Free energy of the spin-½ XYZ model on the square-kagome lattice with two types of bond at T = 8

The infinite square-kagome lattice has sites A to F in each cell (x,y). With a bare letter meaning cell 0, the bonds of type 1 are the translates of A–C, A–F(0,−1), B–C(1,0), B–F(0,−1), C–D, C–E(−1,0), D–F and E–F; those of type 2 are the translates of A–B, A–D, B–E and D–E. Each site has Pauli matrices X, Y, Z, and H is the sum of XᵢXⱼ − 2 YᵢYⱼ + 3 ZᵢZⱼ over bonds of type 1 and (1/2) XᵢXⱼ − YᵢYⱼ + (3/2) ZᵢZⱼ over bonds of type 2. Bound f = −T ln tr e^(−H/T) per site.

Bounds are rounded outwards (lower ones down, upper ones up). Gaps and their scale Δ come from the printed numbers, and Δ is rounded up.

Cover the lattice with copies of a tile of N sites. The product of their Gibbs states gives Nf ≤ −T ln tr e^(−H_tile/T) + ⟨cut bonds⟩ (Gibbs–Bogoliubov). For a lower bound, put bonds related by H's symmetries in one class, and divide each coupling in the tile by the share of its class that the tiles keep. H is then the mean of that tiling's symmetric images, and as f is concave in H, Nf is at least the scaled tile's free energy.

The tile 1 = B(−1,0), 2 = A, 3 = C, 4 = D, 5 = E, 6 = F has the trace e^(1.81) + e^(1.75) + e^(1.68) + e^(1.52) + e^(1.37) + … ≈ 104.18, and the cut bonds average zero, so f ≤ −6.1948. Scaling 1–3, 2–3, 3–4, 4–6, 5–6 by 8/5 and 2–4, 4–5 by 2 makes the trace e^(2.92) + e^(2.88) + e^(2.64) + e^(2.48) + e^(2.23) + … ≈ 196.66, so f ≥ −7.0420.

Now order the sites by y, then x, then letter. Give each a shield, a few earlier sites, and let h be its bonds to earlier sites. By strong subadditivity, f is at least the mean over sites of ⟨h⟩ − T[S(site and shield) − S(shield)]. Each term alone is at least −T ln λmax(R), where R is e^(−h/T) traced over the site.
A has the earlier neighbour F(0,−1), and R = 2.203. Its shield then grows by B(−1,0), E(−1,0), F(1,−1).
B has the earlier neighbours A, F(0,−1), and R has eigenvalues 2.048, 2.187, 2.350, 2.448. Its shield then grows by F(1,−1), B(−1,0).
C has the earlier neighbours A, E(−1,0), B(−1,0), and R has eigenvalues 2.203 (×4), 2.595 (×2), 3.614 (×2). Its shield then grows by B.
D has the earlier neighbours C, A, and R has eigenvalues 2.048, 2.187, 2.350, 2.448. Its shield then grows by B, F(1,−1).
E has the earlier neighbours D, B, and R has eigenvalues 2.000, 2.072, 2.151, 2.199. Its shield then grows by F(1,−1), F(−1,0).
F has the earlier neighbours E, D, and R has eigenvalues 2.000, 2.270, 2.605, 2.806. Its shield then grows by F(−1,0), F(1,−1).
So −(4/3) ln(2.203 × 2.448 × 3.614 × 2.448 × 2.199 × 2.806) gives f ≥ −7.58. The Markov entropy decomposition instead minimizes that mean over density matrices that agree wherever their images under H's symmetries overlap, with shields grown to k sites. Its gap to the best tiling's f ≤ −6.1948 is given relative to Δ = 1.06, the most that the best lower bound lets f lie below −T ln 2.
k | unknown averages | f ≥ | gap/Δ | time
1 | 36 | −6.7034 | 48% | 0.3 s
2 | 39 | −6.6855 | 46% | 0.3 s
3 | 138 | −6.6034 | 39% | 0.4 s
4 | 594 | −6.6013 | 38% | 1 s

These are some uncertified averages in the density matrices that attain those bounds, with a dash where none of them holds the sites.
average | k = 1 | k = 2 | k = 4
⟨XX⟩ on A, C | −0.023 | −0.024 | −0.031
⟨YY⟩ on A, C | 0.257 | 0.247 | 0.220
⟨ZZ⟩ on A, C | −0.289 | −0.288 | −0.266
⟨XX⟩ on A, B | −0.020 | −0.020 | −0.030
⟨YY⟩ on A, B | 0.215 | 0.203 | 0.158
⟨ZZ⟩ on A, B | −0.024 | −0.030 | −0.057
⟨ZZ⟩ on A, B(−1,0) | 0.351 | 0.098 | 0.081
⟨ZZ⟩ on F(0,−1), B(−1,0) | – | −0.250 | −0.026
⟨ZZ⟩ on A, E(−1,0) | 0.351 | 0.576 | 0.081

For comparison, the high-temperature series −T ln 2 − (21/2)T⁻¹ + (91/6)T⁻² + 62T⁻³ is no bound. It is set beside the bounds on f here.
T | k = 3 ≥ | tiles ≤ | series
32 | −22.494 | −22.372 | −22.492
16 | −11.684 | −11.454 | −11.672
8 | −6.604 | −6.194 | −6.500
4 | −4.478 | −3.814 | −3.481
2 | −3.824 | −2.856 | 4.905